Exactly solvable pieces for the spin-1 Heisenberg model on the pendant-spin NiAs net, J = (1/3, 1, 1/3)

Spins 1 sit on the infinite NiAs net with one extra site hanging from every site. Its 3D cell has eight sites (A1, A2, B1, B2, C1, C2, D1, D2), and B1(−1,0,0) is B1 shifted by (−1,0,0) cells. Each cell's 16 bonds form three symmetry classes:
class 1, J₁ = 1/3: A1–B1, A1–B1(−1,0,0), A1–B1(0,1,0), A1–B2, A1–B2(1,0,0), A1–B2(0,−1,0), A2–B1, A2–B1(−1,0,0), A2–B1(0,1,0), A2–B2(0,0,1), A2–B2(1,0,1), A2–B2(0,−1,1) (making a connected net)
class 2, J₂ = 1: A1–C2, A2–C1 (to the pendant sites, making dimers)
class 3, J₃ = 1/3: B1–D2, B2–D1 (to the pendant sites, making dimers)
H = Σ J Sᵢ·Sⱼ counts each bond once, with ħ = 1. Bound the ground-state energy per site, e.

Decimal bounds are rounded outwards (lower ones down, upper ones up). Gaps and percentages come from the printed numbers.

Let cₖ be the mean of ⟨S·S⟩ over class k. The classes have 3/2, 1/4 and 1/4 bonds per site, so e = (1/2)c₁ + (1/4)c₂ + (1/12)c₃. An operator inequality on a small piece, averaged over its symmetry copies, constrains c₁, c₂ and c₃ in any state. Minimizing e under such constraints gives a lower bound. A piece's sites are numbered as listed, and a sum of spins shares its letter with its quantum number.

Single bonds allow −2 ≤ c₁, c₂, c₃ ≤ 1, so e ≥ −5/3, with the optimum c = (−2, −2, −2).

Stars.
(a) On the two-arm star {A1, B1, C2}, K = S₂+S₃ and T = S₁+K give S₁·K = (1/2)T(T+1) − (1/2)K(K+1) − 1, with minimum −3 at (K, T) = (2, 1) (next −2 at (1, 0), then −1 at (1, 1) and (2, 2)). Its bonds 1–2 (class 1) and 1–3 (class 2) give c₁ + c₂ ≥ −3, which the last optimum's −4 violates.
(b) The two-arm star {B1, A1, D2} has the levels of (a). Its bonds 1–2 (class 1) and 1–3 (class 3) give c₁ + c₃ ≥ −3, which the last optimum's −4 violates.
(c) On the three-arm star {A1, B1, B2, C2}, K = S₂+S₃+S₄ and T = S₁+K give S₁·K = (1/2)T(T+1) − (1/2)K(K+1) − 1, with minimum −4 at (K, T) = (3, 2) (next −3 at (2, 1), then −2 at (1, 0)). Its bonds 1–2, 1–3 (class 1) and 1–4 (class 2) give 2c₁ + c₂ ≥ −4, which the last optimum's −6 violates.
By (a), (b) and (c), e = (1/12)(c₁ + c₂) + (1/12)(c₁ + c₃) + (1/6)(2c₁ + c₂) ≥ −1/4 − 1/4 − 2/3 = −7/6, now at c = (−1, −2, −2).

Complete multipartite pieces.
(d) On the complete bipartite graph of 2 + 3 sites {A1, A2, B1, B1(−1,0,0), B1(0,1,0)}, K = S₁+S₂, L = S₃+S₄+S₅ and T = K+L give K·L = (1/2)T(T+1) − (1/2)L(L+1) − (1/2)K(K+1), with minimum −8 at (K, L, T) = (2, 3, 1) (next −6 at (2, 2, 0) and (2, 3, 2)). Its six bonds of class 1 give 6c₁ ≥ −8, which the last optimum's −6 satisfies.
They gain nothing, as c = (−1, −2, −2) still satisfies the one inequality kept for these pieces.

Trial states give upper bounds.
Put B1, B2, C1 and C2 down and A1, A2, D1 and D2 up in every cell. Then 12 of 12, 2 of 2 and 2 of 2 bonds are antiparallel, so c = (−1, −1, −1) and e ≤ −5/6 < −0.8333.
On each antiparallel bond of class 2 or 3, with i up and j down, now apply exp(−2iθ SˣᵢSʸⱼ), and write s = sin θ, u = cos θ. These gates commute, and a partner of spin S shortens a site's mean spin by u^(2S). Summing 2S over a site's partners gives m = 2. With g = uᵐ⁻¹, a gated bond's ⟨S·S⟩ is multiplied by gᵢgⱼ + s(gᵢ + gⱼ), and any other's by u^(2S) for each partner that its ends don't share:
  c₁ = −u⁴
  c₂ = −u² − 2su
  c₃ = −u² − 2su
At s = 0.24, c ≈ (−0.8881, −1.4084, −1.4084) and e ≤ −0.9135.
Or isolate the bonds {A1, C2} and {A2, C1} and the bonds {B1, D2} and {B2, D1}, repeated in every cell. Rotation-averaged ground states make all other bonds vanish. So e ≤ (−2 × 2 − 2 × 2/3)/8 = −2/3 < −0.6666.

Each row keeps the pieces above it, except in the last column. Gaps run from the exact fractions above to the −0.9135 of the gated state, relative to its magnitude.
pieces added | inequalities kept for these pieces (the strongest for each left side) | e ≥ | gap | e ≥ from these and single bonds
single bonds | 6 | −1.6667 | 82% | −1.6667
stars | 9 | −1.1667 | 28% | −1.1667
complete multipartite pieces | 1 | −1.1667 | 28% | −1.3334
The last column also rests on:
  for complete multipartite pieces, e = (1/4)c₂ + (1/12)c₃ + (1/12)(6c₁) ≥ −1/2 − 1/6 − 2/3 = −4/3
Of the inequalities kept in all rows together, six aren't printed above, as no bound in the table needs them.

So −1.1667 ≤ e ≤ −0.9135. The gated state leaves slack 0.7035 in (a), 0.7035 in (b) and 0.8154 in (c). Multiplied by 1/12, 1/12 and 1/6, that is 23%, 23% and 54% of the gap of 0.2532. With e ≤ −0.9135, the inequalities above force −1.334 ≤ c₁ ≤ −0.493; c₂ ≤ −0.431.